14 strictly correlated electrons in a Gaussian dot

In the continuous plane, 14 electrons have a density ρ ∝ exp(−r²). Pairs at distance d repel with w = 1/d. V is the least mean repulsion of any plan, a joint distribution of the 14 positions with density ρ.

Bounds on V are rounded outwards (lower ones down, upper ones up), and percentages come from the printed numbers unless stated otherwise.

A first bound uses only ∫r²ρ = 14·1 = 14. As Σ_{i<j} d² = 14Σ|r_i|² − |Σr_i|², the mean d² of the 91 pairs is at most (2/13)·14 ≈ 2.15, and since w is falling and convex in d², V is at least 91 times w at that d²: V ≥ 62.0.

Upper bounds. The mean number N(r) within r is 1, 2, … at r = 0.272, 0.393, 0.491, 0.580, 0.665, 0.748, 0.833, 0.920, 1.01, 1.12, 1.24, 1.39, 1.62. Cut ρ into 2800 thin annuli of equal weight, deal them into 200 equally likely configurations, optimize each one's angles and rotate it at random. Placing electrons at N(r) = t, 1 + t, 2 + t, … for 0 < t < 1 gives V ≤ 84.959, the zigzag t, 2 − t, 2 + t, 4 − t, 4 + t, … gives 84.791, and annealing the deal gives 84.731 (13 s).

Lower bounds. Suppose w ≥ g = u(r) + u(r′) + Σ_{l≤L} K_l(r, r′) cos lθ at all radii and mutual angles θ, where each kernel K_l is positive semidefinite. Summed over all pairs and self-pairs, its term is a sum of squared multipole moments, which average at least those of ρ (zero for l > 0). So V ≥ 13∫ρu + ½∬ρρK₀ − ½Σ∫ρK_l(r, r). A semidefinite program finds g in 20 radial splines, and interval arithmetic checks it everywhere, lowering it slightly where needed. Gaps to the best plan are relative to its repulsion:
L | unknowns | V ≥ | gap | time | g at r = r′ = 0.83
0 | 210 | 59.502 | 30% | 5 s | 0.602
1 | 420 | 75.604 | 11% | 8 s | 0.848 + 0.355 cos θ
2 | 630 | 81.315 | 4.0% | 8 s | 0.990 + 0.559 cos θ + 0.171 cos 2θ
3 | 840 | 83.529 | 1.4% | 9 s | 1.084 + 0.700 cos θ + 0.281 cos 2θ + 0.089 cos 3θ
4 | 1050 | 84.339 | 0.46% | 11 s | 1.146 + 0.799 cos θ + 0.357 cos 2θ + 0.148 cos 3θ + 0.047 cos 4θ
6 | 1470 | 84.637 | 0.11% | 16 s | 1.199 + 0.885 cos θ + 0.429 cos 2θ + 0.205 cos 3θ + 0.088 cos 4θ + 0.031 cos 5θ + 0.007 cos 6θ
8 | 1890 | 84.639 | 0.11% | 27 s | 1.200 + 0.886 cos θ + 0.430 cos 2θ + 0.206 cos 3θ + 0.089 cos 4θ + 0.032 cos 5θ + 0.007 cos 6θ
Terms of g under 0.0005 in size are left out.

So 84.639 ≤ V ≤ 84.731. What follows is uncertified. In the best plan, multipole fluctuations account for 10% of the unrounded gap (l = 0), 6% (l = 1), 9% (l = 2), 3% (l = 3), 5% (l = 4), 2% (l = 5) and 5% (l = 6). The rest is any other l, w − g on the plan's pairs, and discretization.

The bound's derivative approximates the Kantorovich potential v = δV/δρ; a trap −v would balance the repulsion. The last three columns are averages over the best plan, for an electron at r and for the count within r:
r | N(r) | ρ | v − v(2.1) | r² × outward force | distance to nearest neighbour | count's variance
0.12 | 0.20 | 4.4 | 12.1 | 0.04 | 0.51 | 0.2
0.21 | 0.60 | 4.3 | 11.8 | 0.18 | 0.48 | 0.2
0.39 | 1.98 | 3.8 | 10.9 | 1.00 | 0.49 | 0.6
0.53 | 3.43 | 3.4 | 9.88 | 2.21 | 0.53 | 0.3
0.65 | 4.82 | 2.9 | 8.89 | 3.61 | 0.55 | 0.9
0.77 | 6.26 | 2.5 | 7.85 | 5.21 | 0.59 | 0.7
0.89 | 7.66 | 2.0 | 6.79 | 6.99 | 0.61 | 0.9
1 | 8.85 | 1.6 | 5.85 | 8.33 | 0.65 | 0.7
1.2 | 10.68 | 1.1 | 4.29 | 10.24 | 0.74 | 0.4
1.4 | 12.03 | 0.63 | 2.98 | 11.61 | 0.85 | 0.7
1.8 | 13.45 | 0.17 | 1.03 | 12.81 | 1.1 | 0.5
2.1 | 13.83 | 0.054 | 0 | 13.14 | 1.3 | 0.1

How closely the rounded series for g follow w at r = r′ = 0.83 (rounded and not yet lowered, they can slightly exceed it):
θ | w | L = 1 | L = 2 | L = 4 | L = 8
15° | 4.615 | 1.191 | 1.678 | 2.355 | 2.627
30° | 2.328 | 1.155 | 1.560 | 1.993 | 2.103
45° | 1.574 | 1.099 | 1.385 | 1.559 | 1.569
60° | 1.205 | 1.026 | 1.184 | 1.196 | 1.201
75° | 0.990 | 0.940 | 0.987 | 0.962 | 0.987
90° | 0.852 | 0.848 | 0.819 | 0.836 | 0.852
105° | 0.759 | 0.756 | 0.697 | 0.758 | 0.758
120° | 0.696 | 0.671 | 0.625 | 0.693 | 0.695
150° | 0.624 | 0.541 | 0.591 | 0.609 | 0.624
180° | 0.602 | 0.493 | 0.602 | 0.603 | 0.602

Each program's dual is a relaxed pair distribution. In any plan 14 + 2⟨Σ_{i<j} cos lθ⟩ is a mean square, but these distributions need to keep it nonnegative only for l ≤ L:
l | L = 1 | L = 2 | L = 4 | L = 8 | plan
1 | 0.1 | 0.2 | 0.3 | 0.1 | 0.2
2 | −160 | 1.0 | 1.2 | 1.7 | 1.6
3 | 50 | −147 | 0.4 | 0.4 | 0.4
4 | 173 | 65 | 8 | 6 | 6
5 | −43 | 26 | −89 | 10 | 8
6 | −120 | 139 | 82 | 3 | 5